Freezing one spin at a time: a lower bound for a ring of 12 sites in the Hubbard model

The 12 sites have one orbital each, and the 12 bonds are 1–2–…–12 and 1–12. The Hamiltonian is H = −t Σ hᵢⱼ + U Σ nᵢ↑nᵢ↓, where hᵢⱼ = Σσ (c†ᵢσ cⱼσ + h.c.) hops along a bond. Here t = 1 and U = 6, so energies are in units of t.

We bound E₀, the lowest energy of this finite lattice model with 10 electrons, from below using only 12×12 matrices.

Bounds are rounded outwards (lower ones down, upper ones up), unless marked “about”. Gaps and percentages come from the printed numbers.

The one-electron levels are ±2, ±1.732 (twice), ±1 (twice) and 0 (twice), so 10 free electrons close a shell below a gap of 1.000. Minimizing the one-body part and the interaction separately gives about −14.93. From above, the best determinant found, which breaks spin symmetry with |n↑ − n↓| up to 0.88, gives −5.611 and a Lanczos vector of spin 0 over 627,264 determinants gives E₀ ≤ −7.894, a correlation energy of 2.283.

Every multiplet has a state with five electrons of each spin. Write H = H↑ + H↓, where H↑ has the up spins' one-body terms and half of the interaction. The down electrons don't move in H↑ (a Falicov–Kimball model), so its minimum is found by freezing them on five sites, raising those by 3, and filling the lowest five levels. H↓ has the same minimum. There are 792 patterns, in 38 symmetry classes, and all were bounded in interval arithmetic in <0.01 s. These are the lowest eight and the highest two. A bond is cut if just one of its ends holds a frozen electron.

frozen on | equivalent patterns | bonds cut | moving electrons there | energy ≥
{1, 2, 4, 5, 7} | 24 | 6 | 0.41 | −4.2871
{1, 2, 4, 5, 9} | 12 | 6 | 0.39 | −4.2861
{1, 2, 6, 7, 9} | 24 | 6 | 0.39 | −4.2754
{1, 2, 4, 6, 7} | 12 | 6 | 0.41 | −4.2676
{1, 3, 4, 5, 7} | 12 | 6 | 0.39 | −4.2534
{1, 2, 3, 5, 9} | 24 | 6 | 0.37 | −4.2453
{1, 3, 4, 6, 9} | 24 | 8 | 0.45 | −4.2396
{1, 2, 4, 7, 9} | 24 | 8 | 0.45 | −4.2361
{1, 4, 5, 6, 9} | 12 | 6 | 0.46 | −3.8609
{1, 2, 3, 4, 5} | 12 | 2 | 0.24 | −3.8456

With {1, 2, 4, 5, 7} frozen, the filled levels are −1.775, −1.157, −0.683, −0.517 and −0.155, and the next is 0.809. Before rounding, the filled levels add up to the table's first energy, so E₀ ≥ 2×(−4.2871) = −8.5742. That closes 90% of the distance from −14.93 to the upper bound and leaves 30% of the correlation energy. A term Σ wᵢ(nᵢ↑ − nᵢ↓) can be moved from one half to the other, but all sites are equivalent and the bound is concave in w, so that gains nothing. For other U and electron numbers N the same steps give:

U | N | a lowest pattern at w = 0 | bonds cut | E₀ ≥ | E₀ ≤ (determinant)
−4 | 10 | {1, 3, 5, 8, 10} | 10 | −27.316 | −24.872
0.5 | 10 | {1, 3, 5, 8, 10} | 10 | −13.948 | −13.886
2 | 10 | {1, 3, 5, 8, 10} | 10 | −11.644 | −10.761
4 | 10 | {1, 3, 4, 6, 9} | 8 | −9.639 | −7.275
8 | 10 | {1, 2, 4, 5, 9} | 6 | −7.944 | −4.863
16 | 10 | {1, 2, 3, 5, 6} | 4 | −6.967 | −4.019
6 | 4 | {1, 2} | 2 | −7.263 | −6.492
6 | 6 | {1, 2, 3} | 2 | −9.633 | −7.603
6 | 8 | {1, 2, 3, 4} | 2 | −10.100 | −7.111
6 | 12 | {1, 3, 5, 7, 9, 11} | 12 | −6.377 | −3.889
6 | 14 | {1, 2, 3, 4, 5, 7, 10} | 6 | 3.425 | 6.389
6 | 16 | {1, 2, 3, 4, 5, 6, 7, 8} | 2 | 13.900 | 16.889